Barta bounds for the 3pσ level of OH⁸⁺ at R = 2.5

An electron in ℝ³ has H = −½Δ − 8/r_A − 1/r_B in atomic units, with A and B fixed 2.5 apart. With ξ = (r_A+r_B)/2.5 and η = (r_B−r_A)/2.5, 3pσ is f(ξ)g(η), where f has one node and g has one node. We enclose its energy E without any integral.

Bounds are rounded outwards (lower ones down, upper ones up). Gaps come from the printed bounds.

For E = −(8/25)p², 2r_Ar_B(H−E) acts on fg as the sum of
X = −(ξ²−1)∂² − 2ξ∂ + p²(ξ²−1) − 22.5ξ and Y = −(1−η²)∂² + 2η∂ + p²(1−η²) − 17.5η.
X's second eigenvalue α and Y's second β grow with p and cancel at 3pσ, so α + β ≥ 0 at some p proves E ≥ −(8/25)p². Barta's inequality, applied between the nodes, keeps them within the ranges of Xf/f and Yg/g for trial functions with the right numbers of nodes. These ratios have poles unless Xf and Yg vanish at the nodes.

From below, take p = 3.5045, t = (ξ−1)/(ξ+1) in [0,1), and f = (ξ+1)^(2.2102) e^(−3.5045ξ)h(t). Then Xf/f has the term (7.009×3.2102 − 22.5)ξ ≥ 0.0002918, and the rest is −17.7015 − 4.8850t − [t(1−t)²h″ + (1 − 11.5976t − 3.4204t²)h′]/h. Put h = (t−0.08522)exp(∫v dt) with v = ℓ + (t−0.08522)(−0.0077), where ℓ ≈ 0.0925 has the least degree that makes Xf vanish at 0.08522. That makes the rest
−6.0603 − 0.0084t + 0.0169t² − 0.0148t³ + 0.0016t⁴ − (6×10⁻⁵)t⁵,
which runs from −6.0603 at t = 0 to −6.0652 at 1. Adding the ξ term's 0.0002918, α ≥ −6.065.
Put g = (η−0.8757)exp(∫v dη) with v = ℓ + (η−0.8757)(−0.1939 + 0.0854η), where ℓ ≈ 3.7560 has the least degree that makes Yg vanish at 0.8757. Then Yg/g = 12.2815 − 17.5η − 12.2815η² − (1−η²)(15.1429 − 1.9388η + 0.7427η² − 0.0459η³ + 0.0073η⁴) + 2η(3.9258 − 0.2687η + 0.0854η²) − (−8.9660 − 7.3411η + 0.3878η² − 0.1708η³), the last bracket coming from differentiating the factor (η−0.8757). That is
6.1046 − 0.3686η + 1.1935η² − 1.5513η³ + 0.7354η⁴ − 0.0459η⁵ + 0.0073η⁶,
whose turning and end values are 10.0066 at η = −1, 6.0654 at 0.28, 6.0701 at 0.59, 6.0672 at 0.84 and 6.0750 at 1. So β ≥ 6.065, α + β ≥ 0, and E ≥ −(8/25)(3.5045)² ≥ −3.9301. Here and below, coefficients are shown rounded, but each step and value uses the exact ones.

From above, take p = 3.485, and f = (ξ+1)^(2.228) e^(−3.485ξ)h(t). Then Xf/f has the term (6.97×3.228 − 22.5)ξ ≤ −0.00084, and the rest is −17.7572 − 4.9640t − [t(1−t)²h″ + (1 − 11.484t − 3.456t²)h′]/h. Put h = (t−0.0861)exp(∫v dt) with v = ℓ + (t−0.0861)(−0.009), where ℓ ≈ 0.1001 has the least degree that makes Xf vanish at 0.0861. That makes the rest
−6.2436 + 0.0590t + 0.0132t² − 0.0180t³ + 0.0020t⁴ − (8×10⁻⁵)t⁵,
which runs from −6.2436 at t = 0 to −6.1875 at 1. Adding the ξ term's −0.00084, α ≤ −6.188.
Put g = (η−0.876)exp(∫v dη) with v = ℓ + (η−0.876)(−0.597 + 0.7η), where ℓ ≈ 3.7657 has the least degree that makes Yg vanish at 0.876. Then Yg/g = 12.1452 − 17.5η − 12.1452η² − (1−η²)(17.1828 − 8.9804η + 7.4688η² − 1.6943η³ + 0.49η⁴) + 2η(4.2887 − 1.2102η + 0.7η²) − (−9.7916 − 6.1315η + 1.194η² − 1.4η³)
= 4.7540 + 6.1893η − 6.0456η² − 4.4861η³ + 6.9788η⁴ − 1.6943η⁵ + 0.49η⁶,
whose turning and end values are 6.1683 at η = −1, 0.8749 at −0.63, 6.1691 at 0.48, 5.9660 at 0.83 and 6.1860 at 1. So β ≤ 6.187, α + β ≤ −0.001, and E ≤ −(8/25)(3.485)² ≤ −3.886.

At p = 3.5045, α's floor −6.065 becomes −19.33 with the node 0.08522 at 0.07522, −8.07 with the node 0.08522 at 0.09522 and −6.064 without the coefficient −0.0077. At p = 3.5045, β's floor 6.065 becomes −0.88 with the node 0.8757 at 0.8257, −18.50 with the node 0.8757 at 0.9257, 5.85 without the coefficient −0.1939 and 5.97 without the coefficient 0.0854. A floor can rise here because the certificate's numbers were rounded. Without (ξ+1)^(2.2102), Xf/f would fall like −15.491ξ and give no bound.

Tuning p, the nodes and the polynomials in the two exponents, of the listed degrees in t and η, gives these bounds on E. It starts from a fit to the finite-difference results below. The slack is how far the floors lie under α and β at the true p.
degrees | lower | upper | gap/(−E) | slack under α, β | time
1, 1 | −3.96 | −3.06 | 23% | 0.002, 0.2 | 90 ms
1, 2 | −3.94 | −3.73 | 5.3% | 0.002, 0.03 | 80 ms
2, 3 | −3.930 | −3.897 | 0.84% | 0.0002, 0.008 | 90 ms
2, 4 | −3.9281 | −3.9200 | 0.21% | 0.0002, 0.002 | 0.1 s
3, 5 | −3.9279 | −3.9260 | 0.048% | <10⁻⁶, 0.0009 | 0.2 s
4, 7 | −3.92768 | −3.92747 | 0.0053% | <10⁻⁶, 0.0001 | 0.2 s
5, 9 | −3.927653 | −3.927615 | 0.00097% | <10⁻⁶, 0.0001 | 0.3 s

Finite differences, uncertified, give E ≈ −3.92764 and α = −β ≈ −6.070, with f vanishing at t ≈ 0.085 and g vanishing at η ≈ 0.876.